One qubit and two modes with anisotropic and transverse coupling

With Pauli matrices X, Y, Z and untruncated oscillators a and b, in units of a's quantum,
H = a†a + 2b†b + [(0.6X + 0.3iY)a† + h.c.] + 0.6X(b + b†).
Bound the ground energy E from below, by sums of squares and by constraints on the ground state's moments.

Bounds are rounded outwards (lower ones down, upper ones up). Gaps and percentages come from the printed numbers, unless stated otherwise.

H is real and commutes with Z(−1)^(a†a + b†b). A Ritz state with up to 8 quanta gives E ≤ −0.70792540, which is S ≈ 0.708 below the uncoupled level at 0. Dropping the squares A†A with A = 0.6X + 0.3iY + a and 2A†A with A = 0.3X + b leaves −0.63 + 0.36Z, so E ≥ −0.9900, a gap of 0.40 S.

Any other squares A†A may be dropped too, if what remains acts on the qubit alone. Letting A combine a, a†, b, b† and qubit operators of the same symmetry gives −0.7945, closing 69% of that gap. Further terms in A, the best pair first:
Za and Za†: −0.7208, 95% closed (in their place, the pair with Zb would reach about −0.7716).
Zb and Zb†: −0.7153, 97% closed.

Pruned and rounded, such a certificate is H = R + Σ Qᵢⱼvᵢ†vⱼ, with Q positive semidefinite and given by its lower triangle:
v = (X, iY, a, a†, b, b†, Za, Za†),
Q = [0.472; −0.036, 0.165; 0.271, −0.003, 0.389; 0.085, −0.032, 0.044, 0.034; 0.553, −0.011, −0.02, −0.01, 1.986; 0.047, −0.011, 0.01, 0.02, 0, 0.014; 0.166, 0.208, 0.036, 0.041, 0.022, 0.045, 0.535; −0.105, 0.036, −0.041, −0.036, −0.045, −0.022, −0.044, 0.042].
Expanding reproduces H's terms with oscillators, for example:
Xa: 0.271 + 0.085 + 0.208 + 0.036 = 0.6
iYa: −0.166 − 0.105 + 0.003 − 0.032 = −0.3
Xb: 0.553 + 0.047 = 0.6
a†a: 0.389 + 0.034 + 0.535 + 0.042 = 1
b†b: 1.986 + 0.014 = 2
iYb: 0.011 − 0.011 = 0
a²: 0.044 − 0.044 = 0
ab: 0.01 − 0.01 = 0
b†a: −0.02 + 0.02 = 0
Za²: −0.041 + 0.041 = 0
What remains is R = −0.727, so E ≥ −0.727. This short version closes 93% of the first gap.

Allowing every A that is linear in the oscillators is the same as minimizing ⟨H⟩ over moments of degree 2 with all ⟨A†A⟩ ≥ 0, and gives −0.7153. An eigenstate also has ⟨[H, O]⟩ = 0, which that optimum violates. Of the most violated cases, these four gain most, with shares from unrounded bounds:
[H, Xa] = −0.6 + 0.3Z − Xa − 0.6(Za² − Za†a) has the mean 0.044. Imposed alone, it closes 11% of what is left.
[H, Xb] = −0.6 − 2Xb − 0.6(Zab − Za†b) has the mean 0.025. Imposed alone, it closes 3.4% of what is left.
[H, iYa] = 0.3 − 0.6Z − iYa − 1.2(Za² + Za†a + Zab + Zb†a) has the mean 0.043. Imposed alone, it closes 3.2% of what is left.
[H, iYb] = −0.6Z − 2iYb − 1.2(Zab + Za†b + Zb² + Zb†b) has the mean 0.025. Imposed alone, it closes 1.4% of what is left.
A ground state has ⟨O†[H, O]⟩ ≥ 0 as well, since O cannot lower its energy. The cases that limit the fourth moments are
O = a²: ⟨1.2Xa†²a + 0.6iYa†²a + 2a†²a²⟩ ≤ 0.
O = ab: ⟨0.6(Xa†b†a + Xa†b†b) + 0.3iYa†b†b + 3a†b†ab⟩ ≤ 0.
O = b²: ⟨1.2Xb†²b + 4b†²b²⟩ ≤ 0.

In the table O runs over the products whose commutator fits the degree, and ⟨Oᵢ†[H, Oⱼ]⟩ is a positive matrix.
constraints | moments | lower bound | gap/S | time
degree 2: squares | 17 | −0.7153 | 0.010 | 10 ms
and [H, O] | 17 | −0.7137 | 0.0082 | 10 ms
and O†[H, O] | 17 | −0.7137 | 0.0082 | 20 ms
degree 4: squares alone | 75 | −0.7153 | 0.010 | 40 ms
and O†[H, O] for O = a², ab, b² | 75 | −0.708013 | 1.2e-4 | 40 ms
and [H, O] | 75 | −0.707969 | 6.2e-5 | 50 ms
and O†[H, O] | 75 | −0.70792548 | 1.1e-7 | 90 ms
Squares of degree 4 alone gain nothing, as their quartic terms cannot cancel. The solver's residuals are bounded with the ground state's ‖aᵏψ‖ ≤ 0.9ᵏ and ‖bᵏψ‖ ≤ 0.3ᵏ, which follow from taking those powers for O. Maximizing ⟨H⟩ under the last row's constraints gives E ≤ −0.7051 with no trial state.

With ⟨H⟩ held below the Ritz bound, the sixth row encloses these moments of the equal mixture of ground states:
moment | first row's optimum (uncertified) | proved
⟨Xa⟩ | −0.570 | [−0.5464, −0.5462]
⟨iYa⟩ | 0.320 | [0.3176, 0.3179]
⟨Xb⟩ | −0.265 | [−0.2572, −0.2571]
⟨a²⟩ | 0.246 | [0.2324, 0.2326]
⟨a†a⟩ | 0.338 | [0.3134, 0.3136]
⟨b†b⟩ | 0.070 | [0.0667, 0.0668]